An electron and a positive particle of mass 2 around a nucleus of mass 4: for which nuclear charges is there provably no bound state?

Particle 1, of charge 1 and mass 2, and an electron, particle 2, move around a nucleus of mass 4, particle 3, whose charge Z > 0 need not be whole. Masses are in units of the electron's. The distances of 1 and 2 from the nucleus are a and b, and from each other u. ∇ acts on the coordinates of all three, each scaled by the square root of its mass, and the centre of mass is at rest. E is the bottom of the spectrum. In units of 1/Z bohr and Z² hartree, with λ = 1/Z,
  H = −∇²/2 + V, with V = 1/a − 1/b − λ/u.
With electron 2 in its lowest orbital and particle 1 far away, the energy is E₀ = −2/5, so E ≤ E₀. The electron can also leave with particle 1, with energy −λ²/3, which is below E₀ once λ > 1.096 (rounded up). The task is to prove that E = E₀, so that nothing lies below this threshold, for as large a λ as possible, and without a basis set. A bisection with variational calculations finds E < E₀ down to λ = 0.99 (computed), so no proof can reach that.

The configurations are |a − b| ≤ u ≤ a + b. The cosines of the triangle's angles at 1, 2 and 3 are c₁ = (a² + u² − b²)/(2au), c₂ = (b² + u² − a²)/(2bu) and c = (a² + b² − u²)/(2ab). It is enough to use functions of a, b and u. With Δ = ∇²,
  |∇a|² = 3/4, |∇b|² = 5/4, |∇u|² = 3/2, ∇a·∇b = c/4, ∇a·∇u = c₁/2, ∇b·∇u = c₂, Δa = 3/(2a), Δb = 5/(2b), Δu = 3/u.

The local energy of φ = exp(−S₀ − S) is
  W = Hφ/φ = V + Δ(S₀ + S)/2 − |∇(S₀ + S)|²/2.
For any state ψ, integration by parts gives ⟨ψ|H − W|ψ⟩ = ∫|∇ψ − ψ∇φ/φ|²/2 ≥ 0, so E ≥ inf W (Barta's inequality), and φ need not be normalizable. Here S must be finite inside the region. It may have cusps, but no kink across a surface, which would add a delta function to W. There is nothing to spare far away, so as a → ∞, φ must decay in b exactly as the orbital does, as exp(−4b/5). So fix S₀ = 4b/5, and allow only terms in S that do not disturb it. Write
  u(W − E₀) = M − λ,
where M does not depend on λ. Then E = E₀ whenever λ ≤ inf M. M is concave in the coefficients of S, so optimizing them is a convex problem with one constraint for each configuration, and only a few constraints are active. Adding a multiple of f to S changes M at the rate u(Δf/2 − ∇(S₀ + S)·∇f). It can raise the best bound by at most its coefficient times the sum of these rates, weighted by the active constraints' Lagrange multipliers. Limits are for ε → 0⁺. Where M diverges, the constraint is that its leading coefficient is not negative, and the rates are those of that coefficient. The rates use the printed coefficients. Multipliers and optimized values are only computed. The multipliers add up to 1, apart from those where M diverges, and negligible ones are left out. “Proved” means that M ≥ the bound, with its denominators cleared, was verified rigorously for all configurations by Bernstein subdivision. Proved bounds on M are rounded down, and the final limit on Z is rounded to the safe side.

Start with S = α ln(2 + a) + β ln(2 + u), for which
  M = u/a + 3αu/(4a(2 + a)) − αuc/(5(2 + a)) − αβuc₁/(2(2 + a)(2 + u)) − 3(α² + α)u/(8(2 + a)²) + 3β/(2(2 + u)) − 4βuc₂/(5(2 + u)) − 3(β² + β)u/(4(2 + u)²).
With β = 0 and α = −0.1, M ≥ 0 is proved, which covers no λ yet.
At the optimum, the active constraints are:
  (1) a = 1/ε, b = 1/ε + 2, u = 2 (both far away, in line on the same side of 3): M → −3β²/32 − 19β/160, multiplier 0.86
  (2) a = 2 + ε, b = 2, u = ε (particles 1 and 2 together): M → 3β/4, multiplier 0.14
Constraint (1) lies on a = 1/ε, b = 1/ε + ℓ, u = ℓ for some ℓ, where
  M → 3β/(2(2 + ℓ)) − 4βℓ/(5(2 + ℓ)) − 3(β² + β)ℓ/(4(2 + ℓ)²).

Each new term comes from a scan of simple ones, whose constants, like that in the starting S, are sized from a computed bound state of a related system. Every candidate in turn is added, with all the coefficients roughly optimized, and one is picked by how much it narrows the gap to λ = 0.99, with a penalty for a long Δf. The other candidates shown are sampled afterwards, favouring those that gain, but leaving out any that beat it or nearly tie. Pairs of the candidates shown are tried too, though some may be skipped. A pair is kept only if it looks clearly better than those tried that include the term picked and have no tiny coefficient. The search also tries dropping a term that it added earlier, or changing any constant in it. These tries are reported only when they are adopted.

Round 1. About 90 candidates are tried for a term γf, including these:
  f = b³/(a + b)², Δf = 15b/(a + b)² − 3b³/(a(a + b)³) − b²(20 + 3c)/(a + b)³ + 3b³(4 + c)/(a + b)⁴. It makes εM → −11γ/10 − 27γ²/64 at a = 1/ε, b = 1/ε, u = 2/ε, so γ ≤ 0.
  f = b²/(2 + a + u), Δf = 15/(2(2 + a + u)) − 3b²/(2a(2 + a + u)²) − 3b²/(u(2 + a + u)²) − b(c + 4c₂)/(2 + a + u)² + b²(9 + 4c₁)/(2(2 + a + u)³). It makes εM → −6γ/5 − 157γ²/324 at a = 1/ε, b = 1/ε, u = 2/ε, so γ ≤ 0.
  f = (a² + b² − u²)/(20 + a + b)², Δf = 3/(20 + a + b)² − 3(a² + b² − u²)/(a(20 + a + b)³) − 5(a² + b² − u²)/(b(20 + a + b)³) − 2a(3 + c)/(20 + a + b)³ − 2b(5 + c)/(20 + a + b)³ + 4u(c₁ + 2c₂)/(20 + a + b)³ + 3(4 + c)(a² + b² − u²)/(20 + a + b)⁴.
  f = b²/(a + b + u), Δf = 15/(2(a + b + u)) − 3b²/(2a(a + b + u)²) − 3b²/(u(a + b + u)²) − b(15 + 2c + 8c₂)/(2(a + b + u)²) + b²(7 + c + 2c₁ + 4c₂)/(a + b + u)³. It makes εM → −4γ/5 − 27γ²/128 at a = 1/ε, b = 1/ε, u = 2/ε, so γ ≤ 0.
  f = b²/(20 + a + b)², Δf = 15/(2(20 + a + b)²) − 3b²/(a(20 + a + b)³) − b(15 + 2c)/(20 + a + b)³ + 3b²(4 + c)/(20 + a + b)⁴.
  f = (a² + b² − u²)/(5 + a + b)², Δf = 3/(5 + a + b)² − 3(a² + b² − u²)/(a(5 + a + b)³) − 5(a² + b² − u²)/(b(5 + a + b)³) − 2a(3 + c)/(5 + a + b)³ − 2b(5 + c)/(5 + a + b)³ + 4u(c₁ + 2c₂)/(5 + a + b)³ + 3(4 + c)(a² + b² − u²)/(5 + a + b)⁴.
The rates are left out, because not all their weighted sums are reliable.
With all the coefficients optimized again:
  f | best γ | bound
  b³/(a + b)² | −0.37 | 0.24
  b²/(2 + a + u) | −0.19 | 0.52
  (a² + b² − u²)/(20 + a + b)² | no gain (meaning under about 1% of what is left to gain)
  b²/(a + b + u) | −0.33 | 0.35
  b²/(20 + a + b)² | no gain
  (a² + b² − u²)/(5 + a + b)² | no gain
Keep b²/(2 + a + u), so that S = α ln(2 + a) + β ln(2 + u) + γb²/(2 + a + u).
With γ = −0.19, β = 0.7 and α = 2.5, M ≥ 0.51 is proved, which covers λ ≤ 0.51.
At the optimum, the active constraints are:
  (1) a = 4.8, b = 5, u = 1 (11° apart as seen from 3): multiplier 0.38
  (2) a = 11, b = ε, u = 11 + ε (particle 2 at 3, in line on opposite sides of 3): M → −33α²/1352 − 11αβ/338 − 33β²/676 + 1369α/6760 − 2063β/3380 + 55γ/32 + 1, multiplier 0.32
  (3) a = ε, b = ε + ε², u = ε² (both at 3, in line on the same side of 3): M → 3β/4, multiplier 0.21
  (4) a = 15, b = 16.3, u = 1.3 (in line on the same side of 3): multiplier 0.09
Constraint (2) lies on a = ℓ, b = ε, u = ε + ℓ for some ℓ, where
  M → 1 + 15γℓ/(4(2 + 2ℓ)) + 3(α + 2β)/(4(2 + ℓ)) + (α − 4β)ℓ/(5(2 + ℓ)) − (14β² + 9α + 18β)ℓ/(24(2 + ℓ)²) − 3ℓ(α/(2 + ℓ) + 2β/(3(2 + ℓ)))²/8.

Round 2. About 90 candidates are tried for a term δf, including these:
  f = (a² + b² − u²)/(2 + a + b)², Δf = 3/(2 + a + b)² − 3(a² + b² − u²)/(a(2 + a + b)³) − 5(a² + b² − u²)/(b(2 + a + b)³) − 2a(3 + c)/(2 + a + b)³ − 2b(5 + c)/(2 + a + b)³ + 4u(c₁ + 2c₂)/(2 + a + b)³ + 3(4 + c)(a² + b² − u²)/(2 + a + b)⁴.
  f = (a² + b² − u²)/(5 + a + b)².
  f = u²/(2 + a + b)², Δf = 9/(2 + a + b)² − 3u²/(a(2 + a + b)³) − 5u²/(b(2 + a + b)³) − 4u(c₁ + 2c₂)/(2 + a + b)³ + 3u²(4 + c)/(2 + a + b)⁴. It makes εM → −5δ/16 at a = 2 + ε, b = ε, u = 2, so δ ≤ 0.
  f = b³/(a + b)².
With all the coefficients optimized again:
  f | rates at (1), (2), (3), (4) | weighted sum | best δ | bound
  (a² + b² − u²)/(2 + a + b)² | −0.033, 2.0, 0, −0.0055 | 0.63 | 0.27 | 0.59
  (a² + b² − u²)/(5 + a + b)² | −0.029, 1.3, 0, −0.0073 | 0.40 | 0.24 | 0.58
  u²/(2 + a + b)² | 0.025, −∞, 0, 0.0027 | −∞ | −0.38 | 0.73
  b³/(a + b)² | −0.20, 0, 0, −0.58 | −0.13 | −0.42 | 0.56
Keep u²/(2 + a + b)², so that S = α ln(2 + a) + β ln(2 + u) + γb²/(2 + a + u) + δu²/(2 + a + b)².
With δ = −0.4, γ = −0.3, β = 1 and α = −0.03, M ≥ 0.72 is proved, which covers λ ≤ 0.72.
At the optimum, the active constraints are:
  (1) a = 3.77, b = 3.85, u = 0.96 (14° apart as seen from 3): multiplier 0.51
  (2) a = 16.04, b = 1.38, u = 16.34 (100° apart as seen from 3): multiplier 0.49

Round 3. About 90 candidates are tried for a term ηf, including these:
  f = a²b²/(a + b)³, Δf = 15a²/(2(a + b)³) + 9b²/(2(a + b)³) + 2abc/(a + b)³ − 3a²b(15 + 2c)/(2(a + b)⁴) − 3ab²(9 + 2c)/(2(a + b)⁴) + 6a²b²(4 + c)/(a + b)⁵.
  f = b²/(5 + a + b)², Δf = 15/(2(5 + a + b)²) − 3b²/(a(5 + a + b)³) − b(15 + 2c)/(5 + a + b)³ + 3b²(4 + c)/(5 + a + b)⁴.
  f = b²/(20 + a + b)².
  f = b²/(10 + a + b + u), Δf = 15/(2(10 + a + b + u)) − 3b²/(2a(10 + a + b + u)²) − 3b²/(u(10 + a + b + u)²) − b(15 + 2c + 8c₂)/(2(10 + a + b + u)²) + b²(7 + c + 2c₁ + 4c₂)/(10 + a + b + u)³.
  f = abu/(2 + a + b)³.
With all the coefficients optimized again:
  f | rates at (1), (2) | weighted sum | best η | bound
  a²b²/(a + b)³ | −0.044, 0.36 | 0.15 | 0.062 | 0.736
  b²/(5 + a + b)² | −0.011, 0.023 | 0.0057 | 1.5 | 0.735
  b²/(20 + a + b)² | −0.0023, 0.0093 | 0.0034 | 4.2 | 0.741
  b²/(10 + a + b + u) | −0.12, 0.33 | 0.10 | 0.21 | 0.743
  abu/(2 + a + b)³ | 0.013, −0.15 | −0.067 | −0.85 | 0.758
Keep abu/(2 + a + b)³, so that S = α ln(2 + a) + β ln(2 + u) + γb²/(2 + a + u) + δu²/(2 + a + b)² + ηabu/(2 + a + b)³.
With η = −0.9, δ = −0.6, γ = −0.31, β = 1.4 and α = −0.2, M ≥ 0.75 is proved, which covers λ ≤ 0.75.
At the optimum, the active constraints are:
  (1) a = 4.3, b = 4.7, u = 1.2 (14° apart as seen from 3): multiplier 0.54
  (2) a = 6.3, b = 0.92, u = 6.38 (91° apart as seen from 3): multiplier 0.44
  (3) a = 1/ε + 0.98, b = 0.98, u = 1/ε (particle 1 far away, in line on the same side of 3): M → −0.2α + 0.8β + 0.895γ + 71δ/49 + 27η/98 + 1, multiplier 0.02

Round 4. About 90 candidates are tried for a term ζf, including these:
  f = a³b³/(a + b)⁵, Δf = 15a³b/(a + b)⁵ + 9ab³/(a + b)⁵ + 9a²b²c/(2(a + b)⁵) − 5a³b²(20 + 3c)/(2(a + b)⁶) − 15a²b³(4 + c)/(2(a + b)⁶) + 15a³b³(4 + c)/(a + b)⁷.
  f = (a² + b² − u²)/(5 + a + b)³, Δf = 3/(5 + a + b)³ − 9(a² + b² − u²)/(2a(5 + a + b)⁴) − 15(a² + b² − u²)/(2b(5 + a + b)⁴) − 3a(3 + c)/(5 + a + b)⁴ − 3b(5 + c)/(5 + a + b)⁴ + 6u(c₁ + 2c₂)/(5 + a + b)⁴ + 6(4 + c)(a² + b² − u²)/(5 + a + b)⁵.
  f = b³/(2 + a + b)², Δf = 15b/(2 + a + b)² − 3b³/(a(2 + a + b)³) − b²(20 + 3c)/(2 + a + b)³ + 3b³(4 + c)/(2 + a + b)⁴.
  f = a²b²/(2 + a + b)³, Δf = 15a²/(2(2 + a + b)³) + 9b²/(2(2 + a + b)³) + 2abc/(2 + a + b)³ − 3a²b(15 + 2c)/(2(2 + a + b)⁴) − 3ab²(9 + 2c)/(2(2 + a + b)⁴) + 6a²b²(4 + c)/(2 + a + b)⁵.
  f = b³/(a + b)².
  f = ln(50 + a² + b²), Δf = (600 + 8a² + 6b² + u²)/(50 + a² + b²)².
  f = b²u/(2 + a + b)², Δf = 3b²/(u(2 + a + b)²) + 15u/(2(2 + a + b)²) + 4bc₂/(2 + a + b)² − 3b²u/(a(2 + a + b)³) − 2b²(c₁ + 2c₂)/(2 + a + b)³ − bu(15 + 2c)/(2 + a + b)³ + 3b²u(4 + c)/(2 + a + b)⁴.
With all the coefficients optimized again:
  f | rates at (1), (2), (3) | weighted sum | best ζ | bound
  a³b³/(a + b)⁵ | −0.015, 0.18, 0 | 0.071 | 0.34 | 0.773
  (a² + b² − u²)/(5 + a + b)³ | −0.0010, 0.0044, 0 | 0.0014 | no gain
  b³/(2 + a + b)² | −0.19, 0.27, 0 | 0.016 | 0.23 | 0.761
  a²b²/(2 + a + b)³ | −0.036, 0.37, 1.8 | 0.18 | 0.17 | 0.773
  b³/(a + b)² | −0.27, 0.43, 0 | 0.043 | 0.095 | 0.760
  ln(50 + a² + b²) | −0.045, 0.19, −0.4 | 0.051 | 0.40 | 0.769
  b²u/(2 + a + b)² | 0.053, 0.68, 1.8 | 0.36 | 0.17 | 0.787
Keep b²u/(2 + a + b)², so that S = α ln(2 + a) + β ln(2 + u) + γb²/(2 + a + u) + δu²/(2 + a + b)² + ηabu/(2 + a + b)³ + ζb²u/(2 + a + b)².
With ζ = 0.17, η = −0.8, δ = −0.4, γ = −0.34, β = 1.2 and α = −0.1, M ≥ 0.78 is proved, which covers λ ≤ 0.78.
At the optimum, the active constraints are:
  (1) a = 3.75, b = 3.89, u = 1.22 (18° apart as seen from 3): multiplier 0.878
  (2) a = 1/ε + 2, b = 1/ε, u = 2 (both far away, in line on the same side of 3): M → −3β²/32 + 2βγ − 3βζ/16 − 45γ²/4 + 2γζ − 3ζ²/32 + 109β/160 − 67γ/10 + 31ζ/40, multiplier 0.1
  (3) a = 1/ε, b = 2.8, u = 1/ε + 2.8 (particle 1 far away, in line on opposite sides of 3): M → α/5 − 4β/5 − 37γ/40 − 25δ/28 − 37ζ/20 − 31η/56 + 1, multiplier 0.02
  (4) a = 2, b = 0.05, u = 2.05 (in line on opposite sides of 3): multiplier 0.002
Constraint (2) lies on a = 1/ε + ℓ, b = 1/ε, u = ℓ for some ℓ, where
  M → 3ζ/8 − 3γ/2 + (ζ − 13γ)ℓ/5 + 3β/(2(2 + ℓ)) + 4βℓ/(5(2 + ℓ)) − 3βℓ/(4(2 + ℓ)²) − 3ℓ(γ − ζ/6 − 2β/(3(2 + ℓ)))²/8 − 7ℓ(3γ − 0.25ζ − β/(2 + ℓ))²/12.

Round 5. About 90 candidates are tried for a term κf, including these:
  f = b²/(5 + a + u), Δf = 15/(2(5 + a + u)) − 3b²/(2a(5 + a + u)²) − 3b²/(u(5 + a + u)²) − b(c + 4c₂)/(5 + a + u)² + b²(9 + 4c₁)/(2(5 + a + u)³).
  f = ab/(20 + a + b)², Δf = 5a/(2b(20 + a + b)²) + 3b/(2a(20 + a + b)²) + c/(2(20 + a + b)²) − a(10 + c)/(20 + a + b)³ − b(6 + c)/(20 + a + b)³ + 3ab(4 + c)/(20 + a + b)⁴.
  f = b³/(a + b)².
  f = ab/(2 + a + b)³, Δf = 5a/(2b(2 + a + b)³) + 3b/(2a(2 + a + b)³) + c/(2(2 + a + b)³) − 3a(10 + c)/(2(2 + a + b)⁴) − 3b(6 + c)/(2(2 + a + b)⁴) + 6ab(4 + c)/(2 + a + b)⁵.
  f = ln(5 + u), Δf = 3/(u(5 + u)) − 3/(2(5 + u)²).
  f = ab(a² + b² − u²)/(20 + a + b)³.
With all the coefficients optimized again:
  f | rates at (1), (2), (3), (4) | weighted sum | best κ | bound
  b²/(5 + a + u) | −0.28, 3.7, −0.93, 0.82 | 0.11 | 0.14 | 0.798
  ab/(20 + a + b)² | −0.0020, 0, −0.55, 0.20 | −0.012 | no gain
  b³/(a + b)² | −0.15, 0.76, 0, 0.17 | −0.055 | −0.067 | 0.791
  ab/(2 + a + b)³ | −0.00012, 0, 0, 1.4 | 0.0027 | no gain
  ln(5 + u) | 0.052, −0.12, −0.8, −0.14 | 0.017 | 1.9 | 0.806
  ab(a² + b² − u²)/(20 + a + b)³ | −0.0023, −0.045, 6.2, −0.0036 | 0.12 | no gain
Keep ln(5 + u), so that S = α ln(2 + a) + β ln(2 + u) + γb²/(2 + a + u) + δu²/(2 + a + b)² + ηabu/(2 + a + b)³ + ζb²u/(2 + a + b)² + κ ln(5 + u).
With κ = 2, ζ = 0.14, η = −1.8, δ = −0.9, γ = −0.33, β = 0.3 and α = −0.2, M ≥ 0.802 is proved, which covers λ ≤ 0.802.
The search went further, but those steps are left out, as each gained little or was not proved.

In all, S = −0.2 ln(2 + a) + 0.3 ln(2 + u) − 0.33b²/(2 + a + u) − 0.9u²/(2 + a + b)² − 1.8abu/(2 + a + b)³ + 0.14b²u/(2 + a + b)² + 2 ln(5 + u)
proves that no such state lies below the threshold if Z ≥ 1.25.